Grand potential of free fermions on the bilayer honeycomb lattice with two types of bond at T = 1

The infinite bilayer honeycomb lattice has sites A, B, C and D in each cell (r₁,r₂). With a bare letter meaning cell 0, the bonds of type 1 are the translates of A–B, A–C, A–C(−1,0), A–C(0,−1), B–D, B–D(−1,0) and B–D(0,−1); those of type 2 are the translates of C–D. Spinless fermions hop with the one-particle matrix h, whose elements are −3 on type 1 and −1 on type 2, at zero chemical potential. With Boltzmann's constant 1, bound W = −T ln 2 − Ω, where Ω is the grand potential per site.

Bounds are rounded outwards (lower ones down, upper ones up), and the gaps between them come from the printed numbers.

Over h's eigenvalues ε, Ω = ⟨ε⟩/2 − T⟨ln 2cosh(ε/2T)⟩. So W is the mean of g(x) = ln cosh((1/2)√x) over the spectrum of x = h². As a sum of T ln(1 + x/ν²) over Matsubara frequencies ν, g has derivatives of alternating sign. The absolute entries of h map the site weights (7, 7, 6, 6) to (75, 75, 69, 69), at most 23/2 times as much, so x ≤ 529/4.

Summing the squares in a row of hᵏ gives the diagonal of h²ᵏ.
At A and B, h²: 4×3² = 36; h⁴: 36² + 3×12² + 6×9² = 2214; h⁶: 216² + 3×174² + 6×63² + 3×54² + 6×27² = 174420; h⁸: 2214² + 3×1200² + 6×954² + 3×432² + 6×216² + 6×162² + 6×81² = 15719130.
At C and D, h²: 3×3² + 1² = 28; h⁴: 28² + 3×12² + 6×9² = 1702; h⁶: 3×174² + 136² + 3×54² + 6×45² + 6×27² = 134596; h⁸: 1702² + 3×1200² + 6×810² + 3×432² + 6×216² + 6×162² + 6×81² = 12190042.

For k = 0, 1, …, the moments mₖ = ⟨xᵏ⟩ begin 1, 32, 1958, 154508, 13954586, 1358912552, 138457975928, 14531284248800. The means of (529/4 − x)xᵏ begin 401/4, 2274, 208875/2, 6479097, 973162893/2, 41258209074.

A Gauss, Radau or Lobatto rule replaces the spectrum by a few weighted nodes with the same moments up to order K, fixing none, one or both ends of x's range as nodes. The others are the roots of a polynomial that is orthogonal under the weight which vanishes at those ends. The rule integrates a Hermite interpolant of g, whose remainder has one sign, so rules with a node at 0 give lower bounds and the others upper bounds.
K = 1: Lobatto gives (401/529) g(0) + (128/529) g(529/4), so W ≥ 1.223.
   Gauss gives g(32), so W ≤ 2.139.
K = 2: Radau gives (467/979) g(0) + (512/979) g(979/16), so W ≥ 1.683.
   Radau gives 0.91497 g(9096/401) + 0.08503 g(529/4) ≈ 1.5524 + 0.4300, so W ≤ 1.983.
K = 3: Lobatto gives 0.3836 g(0) + 0.57358 g(45.927) + 0.04278 g(529/4) ≈ 0 + 1.5466 + 0.2163, so W ≥ 1.762.
   Gauss, from the roots of 467x² − 45926x + 555246, gives 0.74492 g(14.116) + 0.25508 g(84.226) ≈ 0.900 + 0.994, so W ≤ 1.894.
K = 4: Radau, from the roots of 30847x² − 4000558x + 95843259, gives 0.2945 g(0) + 0.5602 g(31.71) + 0.1453 g(97.98) ≈ 0 + 1.191 + 0.618, so W ≥ 1.809.
   Radau, from the roots of x² − 77.7610x + 722.104, gives 0.65052 g(10.781) + 0.325294 g(66.9801) + 0.024186 g(529/4) ≈ 0.64101 + 1.10574 + 0.12231, so W ≤ 1.870.

Gaps are relative to the last row's midpoint, W ≈ 1.83, and some odd K are skipped.
K | W ≥ | W ≤ | gap/W
5 | 1.819 | 1.848 | 1.6%
6 | 1.828 | 1.843 | 0.82%
7 | 1.8304 | 1.8375 | 0.39%
8 | 1.8325 | 1.8362 | 0.20%
10 | 1.83377 | 1.83474 | 0.053%
12 | 1.83410 | 1.83438 | 0.015%
14 | 1.834200 | 1.834276 | 0.0042%
16 | 1.834226 | 1.834249 | 0.0013%
18 | 1.8342339 | 1.8342404 | 0.00036%
20 | 1.8342360 | 1.8342380 | 0.00011%
These rules and 20 exact moments took 0.2 s. The high-temperature series begins with about 4.000 − 10.20 + 53.65 − 367.7 ≈ −320.3, with growing terms. At K = 8, knowing only x ≤ 529/2 gives W ≤ 1.8369, and having no ceiling W ≤ 1.8375, which multiply the gap by 1.2 and 1.4.

Now reverse the hopping's sign on the A–B and B–D(0,−1) bonds.
At A and B, h²: 4×3² = 36; h⁴: 36² + 12² + 6×9² + 2×6² = 1998; h⁶: 180² + 174² + 2×156² + 3×54² + 2×45² + 6×27² + 4×9² = 128844.
At C and D, h²: 3×3² + 1² = 28; h⁴: 28² + 12² + 6×9² + 2×6² = 1486; h⁶: 174² + 2×156² + 3×54² + 28² + 10×27² + 2×9² = 95932.
The moments become 1, 32, 1742, 112388, 7874618, 578886872, …, first differing at m₂. With the same K for both models, it takes K = 5 to prove that this lowers Ω, by W ≥ 1.862 against the old bound, W ≤ 1.848.